Bottom of the lowest band, from local energies, in a simple cubic lattice with space group Pm3̄m

A particle in the infinite continuum has H = −∇² + V, where

V = −0.8 C₁ + 2 C₂
C₁ = cos x + cos y + cos z
C₂ = cos x cos y cos z

Lengths are in units of a/2π and energies of (2πħ/a)²/2m, for a cube of side a. Reciprocal vectors G = (h, j, l) have integer entries, and |G|² = h² + j² + l². Bound the least energy E₀, which is measured from V's mean. “+ cyclic” adds the two images, under x → y → z → x, of all the terms before it in its sum.

Bounds are rounded outwards (lower ones down, upper ones up). Percentages come from the printed numbers.

Term by term V ≥ −(0.8×3 + 2×1) = −4.4, and subdividing the cell proves V ≥ v = −2.81. To improve on E₀ ≥ −2.81, write H = (∇ + ∇S)†·(∇ + ∇S) + ε, with S real and periodic. Here ε = V + ∇²S − |∇S|² is the local energy of exp(−S). The first term is nonnegative and annihilates exp(−S), so min ε ≤ E₀ ≤ max ε (Barta).

Build S from C₁ and C₂. Each symmetrized wave C below has −∇²C = tC, so its coefficient in ∇Cᵢ·∇Cⱼ is that in CᵢCⱼ times (tᵢ + tⱼ − t)/2.

wave | t | size at most
C₁ | 1 | 3
C₂ | 3 | 1
C₃ = cos(x + y) + cos(x − y) + cyclic | 2 | 6
C₄ = cos 2x + cos 2y + cos 2z | 4 | 3
C₅ = cos 2x cos y cos z + cyclic | 6 | 3
C₆ = cos(2x + 2y) + cos(2x − 2y) + cyclic | 8 | 6
C₇ = cos 2x cos 2y cos 2z | 12 | 1

C₁² = 3/2 + C₃ + (1/2) C₄, so |∇C₁|² = 3/2 − (1/2) C₄
C₁C₂ = (1/4) C₃ + (1/2) C₅, so ∇C₁·∇C₂ = (1/4) C₃ − (1/2) C₅
C₂² = 1/8 + (1/8) C₄ + (1/16) C₆ + (1/8) C₇, so |∇C₂|² = 3/8 + (1/8) C₄ − (1/16) C₆ − (3/8) C₇

For S = s₁C₁ + s₂C₂, ε has mean −1.5 s₁² − 0.375 s₂², and its terms include C₁ times −0.8 − s₁ and C₂ times 2 − 3 s₂.

The coefficients −0.8 and 2/3 would make ∇²S cancel V. Tuned for a term-by-term estimate, S = 0.66 C₂ gives
ε = −0.16335 − 0.8 C₁ + 0.02 C₂ − 0.05445 C₄ + 0.027225 C₆ + 0.16335 C₇.
The waves add up to at most 2.9101 in size, so E₀ ≥ −3.074, which is no better than v.

Tuned for the true minimum, S = −0.34 C₁ + 0.54 C₂ gives
ε = −0.28275 − 0.46 C₁ + 0.38 C₂ + 0.0918 C₃ + 0.02135 C₄ − 0.1836 C₅ + 0.018225 C₆ + 0.10935 C₇.
At (0, 0, 0), ε ≈ −1.000, and subdivision proves −1.003 ≤ ε ≤ 1.01 everywhere.

Since min ε is concave in S, it can be maximized numerically, and then proved by subdivision. The listed waves join S in order of their terms' sizes in the last ε above. The shortfall is measured from the upper end of −0.7498 ≤ E₀ ≤ −0.7497, which Ritz's method and a Schur complement give in 907 fully symmetric functions (the ground state is positive, so it has that symmetry).

waves in S | rounded coefficients of C₁, C₂ | E₀ ≥ | relative shortfall | time
C₁ and C₂ | −0.33, 0.53 | −1.003 | 34% | 0.2 s
+ C₃, C₅ | −0.50, 0.53 | −0.895 | 19% | 2.2 s
+ C₄, C₆, C₇ | −0.46, 0.63 | −0.805 | 7.4% | 0.4 s
+ 7 more from the previous row's ε | −0.56, 0.59 | −0.765 | 2.0% | 0.7 s

Add one wave to C₁ and C₂ and optimize again. C₃ with a rounded coefficient of 0.079 gives E₀ ≥ −0.946 (removing 23% of the shortfall), C₄ with −0.021 gives −0.917 (34%), C₅ with −0.029 gives −0.939 (25%) and C₇ with 0.0088 gives −0.971 (13%). C₆ removes little or nothing.

Second-order perturbation theory gives −0.8²×(3/2)/1 − 2²×(1/8)/3 ≈ −1.127, which is provably too low, by about 50% of |E₀|.